Is there a gap in a weighted Fredkin chain?

Each site of an infinite chain has the states |u⟩, |d⟩, and H = Σhᵢ, where hᵢ acts on 3 consecutive sites as P₁ + P₂ + P₃, with orthogonal projectors on
P₁: |udu⟩ − 2|uud⟩
P₂: 2|dud⟩ − |udd⟩
P₃: the span of |duu⟩, |ddu⟩
Bound Δ, the infimum of the positive spectrum over all finite defects and domain walls between zero-energy states.

All bounds are rounded outwards (lower ones down, upper ones up). The percentage width comes from the printed bounds, as does the percentage after “at least”, which is rounded down.

The moves conserve the count N(d). Up to period 3, the repeating patterns on which no term acts are u and d.

Upper bounds. H maps a finite defect in such patterns only to other shapes and positions of it, and any positive level among these is at least Δ (z is the Bloch phase per step, tried at ±1). A search of hundreds of defects for low levels gave these examples:
- …ddd uuu… cannot move. On it H = 2.
- …uuu d uuu… only hops, in steps of 1. On it 5H = 10 − 2z − 2z⁻¹. At z = 1 this is 6/5.
- …uuu ddd… reaches more than 1000 shapes. Keeping 3, 10, 40, 200, 1000 of them, always adding the narrowest neighbour (widths up to 3, 5, 7, 9, 11), and minimizing ⟨H²⟩/⟨H⟩, which ignores zero modes, gives Δ ≤ 0.620, 0.51382, 0.513025, 0.513023, 0.513023.

On 4 sites, h₁+h₂ splits the strings on which it acts into connected classes:
uuud uudu uduu: [[4,−2,0], [−2,5,−2], [0,−2,6]]/5, eigenvalues 2/5, 1, 8/5
uudd udud: [[5,−4], [−4,5]]/5, eigenvalues 1/5, 9/5
uddu duud dudu: [[6,0,−2], [0,9,−2], [−2,−2,5]]/5, eigenvalues 3/5, 7/5, 2
uddd dudd ddud: [[1,−2,0], [−2,5,−2], [0,−2,9]]/5, characteristic polynomial (x − 1)(25x² − 50x + 1), eigenvalues (5 − 2√6)/5, 1, (5 + 2√6)/5
duuu (and 1 more with this spectrum): 1
dduu: 2

On 5 sites, h₁+h₂+h₃ has these lowest classes:
uuuud uuudu uuduu uduuu: [[4,−2,0,0], [−2,5,−2,0], [0,−2,10,−2], [0,0,−2,6]]/5, characteristic polynomial (x − 1)(25x³ − 100x² + 112x − 32), eigenvalues 0.439, 1, 1.28, 2.28
uuudd uudud uuddu uduud ududu: [[5,−4,0,0,0], [−4,9,0,−2,0], [0,0,10,0,−4], [0,−2,0,10,−2], [0,0,−4,−2,6]]/5, characteristic polynomial 625x⁵ − 5000x⁴ + 14725x³ − 19350x² + 10904x − 2144, eigenvalues 0.461, 0.634, 1.82, 2.42, …
uuddd ududd uddud duudd dudud: [[5,−4,0,0,0], [−4,6,−2,0,0], [0,−2,10,0,−2], [0,0,0,10,−4], [0,0,−2,−4,9]]/5, characteristic polynomial (x − 1)(625x⁴ − 4375x³ + 10350x² − 9000x + 1664), eigenvalues 0.249, 1, 1.70, 2.24, …
udddu duddu dduud ddudu: [[6,−2,0,0], [−2,10,0,−2], [0,0,14,−2], [0,−2,−2,10]]/5, characteristic polynomial 125x⁴ − 1000x³ + 2860x² − 3440x + 1456, eigenvalues 1.00, 1.64, 2.36, 3.00
udddd duddd ddudd dddud: [[1,−2,0,0], [−2,5,−2,0], [0,−2,10,−2], [0,0,−2,9]]/5, characteristic polynomial (x − 1)(25x³ − 100x² + 97x − 2), eigenvalues 0.0211, 1, 1.59, 2.39
duuuu (and 1 more with this spectrum): 1

A short certificate, checked exactly, is M = 0.14{h₁,h₂} + 0.55{h₂,h₃} + 0.31{h₃,h₄} + 0.31{h₁,h₃} + 0.69{h₂,h₄} + {h₁,h₄} + ΣᵢΣ_P aᵢ(P) Pᵢ ≥ 0, where h = ΣP:
projector | a₁, a₂, a₃, a₄ | 1 − Σa
P₁ | 0.06, 0.1, 0.32, 0.09 | 0.43
P₂ | 0.04, 0.35, 0.4, −0.22 | 0.43
P₃ | 0.07, 0.27, 0.22, 0.01 | 0.43
The anticommutators have total weight 1 at each distance up to 3, as in H², and farther terms commute and have products ≥ 0. So the translates of M add up to at most H² − 0.43H, and Δ ≥ 0.43.

Lower bounds. Let εₘ be the least nonzero level of m consecutive terms with open ends. Terms more than 2 apart commute, so their products are ≥ 0, and ‖h‖ ≤ 1. Squaring the block and adding its translates, as Knabe did, then gives Δ ≥ (mεₘ − 2²)/(m − 2), which no length below makes positive. More flexibly, a semidefinite program makes Σᵢⱼhᵢhⱼ/(m − |i − j|) − γΣhᵢ/m + Y⊗1 − 1⊗Y ≥ 0 on the block, where Y acts on the excited states of m − 1 terms, within each class of strings that they connect. Over all translates Y cancels and only distant products are missing, so H² ≥ γH and Δ ≥ γ.
m | largest matrix | εₘ ≥ | in the class of | unknowns in Y | γ | seconds
3 | 5 | 0.0210 | udddd | 24 | 0.407 | 0.08
4 | 9 | 0.0211 | uddddd | 74 | 0.5073 | 0.1
5 | 14 | 0.0211 | udddddd | 230 | 0.5114 | 0.2
6 | 28 | 0.0211 | uddddddd | 762 | 0.51291 | 0.6
7 | 48 | 0.0211 | udddddddd | 2576 | 0.513014 | 5
8 | 90 | 0.0211 | uddddddddd | – | not run | 0.08
9 | 165 | 0.0211 | udddddddddd | – | not run | 0.2

What mattered at m = 6. Each version of that inequality is limited by a worst block state (uncertified), whose products at distance 0, 1, … add up to about the best γ, in units of its energy. With Y = 0 it has 43, 55, 2, <1, ≈0, ≈0% of its energy on successive terms, whereas Y forces equal shares.
version | % of its energy in the leading parts of h | products by distance | γ
Y = 0 | P₂: 64, P₃: 36 | 1.000, −1.265, 0.114, ≈0, ≈0, ≈0 | none
no products beyond distance 2 | P₁: 88, P₂: 7, P₃: 5 | 1.000, −0.663, 0.086 | 0.422
full | P₁: 90, P₃: 5, P₂: 5 | 1.000, −0.648, 0.084, 0.072, 0.003, 0.001 | 0.51291

So 0.513014 ≤ Δ ≤ 0.513023, a width of 0.0018% of the upper bound. The level ε₉ ≤ 0.0212, with 44, 54, 2, <1, ≈0, ≈0, ≈0, ≈0, ≈0% of its energy on successive terms, lies at least 95% below Δ: the ends put it inside the bulk gap.